Bounds from the relative motion of a pair: 5 bosons in a 3D trap at coupling 1.2

In the 3D continuum and in oscillator units, 5 bosons have H = Σ (pᵢ² + rᵢ²)/2 + Σ 1.2/rᵢⱼ, with ten pairs. Bound the lowest energy E.

Final and intermediate bounds are rounded outwards (lower ones down, upper ones up), with their coefficients rounded in the safe direction. Gaps come from the printed bounds.

1. Hall and Post's identity. Σ pᵢ² = ((Σ pᵢ)² + Σ (pᵢ − pⱼ)²)/5, and the same holds for positions. So H is the centre of mass, at 3/2, plus 2/5 of a sum over pairs of h = −∇² + r²/4 + 3/r.

2. The pair. If φu > 0 and Q = r(h − ε)(φu)/φ ≥ 0, then h ≥ ε at that angular momentum, by Barta's inequality. The polynomial u is the series solution of Q = 0, cut off and rounded down.
ε = 3.29, φ = exp(−0.205r²): Q = −ru″ − (2 − 0.82r²)u′ + (3 − 2.06r + 0.0819r³)u.
Then u = 1 + 1.5r gives Q ≥ 2.44r − 1.86r² + 0.0819r³ + 0.122r⁴ ≥ r(r − 2.042)²(0.58014 + 0.122r), term by term.
Hence E ≥ 3/2 + 4·3.29 = 14.66.

3. A trial state. With all 5 in exp(−r²/2), the relative motion has the oscillator energy 6, half of it kinetic, and Σ⟨1/rᵢⱼ⟩ = 10·√(2/π) ≤ 7.9789.

4. The upper bound. Stretching only the relative coordinates by t gives ⟨H⟩ ≤ 3/2 + 3/t² + 3t² + 9.5747/t. At t = 1.33, E ≤ 15.702.

Result: 14.66 ≤ E ≤ 15.702. The gap is 12.7% of the trial energy's rise above the free level, 15.702 − 15/2 = 8.202. The pair's numerical solution, which guided each ε, would raise 14.66 to 15.158 (uncertified).

Second case. 5 bosons have H = Σ (pᵢ² + rᵢ²)/2 + Σ 2/rᵢⱼ, with ten pairs.

1. Hall and Post's identity. Σ pᵢ² = ((Σ pᵢ)² + Σ (pᵢ − pⱼ)²)/5, and the same holds for positions. So H is the centre of mass, at 3/2, plus 2/5 of a sum over pairs of h = −∇² + r²/4 + 5/r.

2. The pair.
ε = 4.13, φ = exp(−0.16r²): Q = −ru″ − (2 − 0.64r²)u′ + (5 − 3.17r + 0.1476r³)u.
Then u = 1 + 2.5r gives Q ≥ 9.33r − 6.33r² + 0.147r³ + 0.369r⁴ ≥ r(r − 2.263)²(1.8170 + 0.369r), term by term.
ε = 4.34, φ = exp(−0.23r²): Q = −ru″ − (2 − 0.92r²)u′ + (5 − 2.96r + 0.0384r³)u.
Then u = 1 + 2.5r + 1.59r² gives Q ≥ 2.85r² − 1.743r³ + 0.096r⁴ + 0.06105r⁵ ≥ r²(r − 2.61)²(0.4146 + 0.06105r), term by term.
The first polynomial gives E ≥ 3/2 + 4·4.13 = 18.02, and the last E ≥ 3/2 + 4·4.34 = 18.86.

3. A trial state. As in the last case.

4. The upper bound. Stretching only the relative coordinates by t gives ⟨H⟩ ≤ 3/2 + 3/t² + 3t² + 15.958/t. At t = 1.5, E ≤ 20.222.

Result: 18.86 ≤ E ≤ 20.222. Relative to the trial energy's rise above the free level, 20.222 − 15/2 = 12.722, the gaps are 17.3% (first polynomial) and 10.7% (last polynomial). The pair's numerical solution would raise 18.86 to 19.080 (uncertified).

Third case. 5 bosons have H = Σ (pᵢ² + rᵢ²)/2 + Σ 2.8/rᵢⱼ, with ten pairs.

1. Hall and Post's identity. Σ pᵢ² = ((Σ pᵢ)² + Σ (pᵢ − pⱼ)²)/5, and the same holds for positions. So H is the centre of mass, at 3/2, plus 2/5 of a sum over pairs of h = −∇² + r²/4 + 7/r.

2. The pair.
ε = 4.9, φ = exp(−0.14r²): Q = −ru″ − (2 − 0.56r²)u′ + (7 − 4.06r + 0.1716r³)u.
Then u = 1 + 3.5r gives Q ≥ 20.4r − 12.3r² + 0.171r³ + 0.600r⁴ ≥ r(r − 2.521)²(3.1962 + 0.600r), term by term.
ε = 5.14, φ = exp(−0.205r²): Q = −ru″ − (2 − 0.82r²)u′ + (7 − 3.91r + 0.0819r³)u.
Then u = 1 + 3.5r + 3.43r² gives Q ≥ 0.01r + 13.19r² − 7.705r³ + 0.2866r⁴ + 0.2809r⁵ ≥ r²(r − 2.703)²(1.8051 + 0.2809r), term by term.
ε = 5.239, φ = exp(−0.24r²): Q = −ru″ − (2 − 0.96r²)u′ + (7 − 3.799r + 0.0196r³)u.
Then u = 1 + 3.5r + 3.450r² + 1.184r³ gives Q ≥ 0.001r + 0.0055r² + 1.8250r³ − 1.0195r⁴ + 0.06762r⁵ + 0.023206r⁶ ≥ r³(r − 2.977)²(0.20578 + 0.023206r), term by term.
The first polynomial gives E ≥ 3/2 + 4·4.9 = 21.1, and the last E ≥ 3/2 + 4·5.239 ≥ 22.45.

3. A trial state. As in the last case.

4. The upper bound. Stretching only the relative coordinates by t gives ⟨H⟩ ≤ 3/2 + 3/t² + 3t² + 22.341/t. At t = 1.6, E ≤ 24.32.

Result: 22.45 ≤ E ≤ 24.32. Relative to the trial energy's rise above the free level, 24.32 − 15/2 = 16.82, the gaps are 19.1% (first polynomial) and 11.1% (last polynomial). The pair's numerical solution would raise 22.45 to 22.54 (uncertified).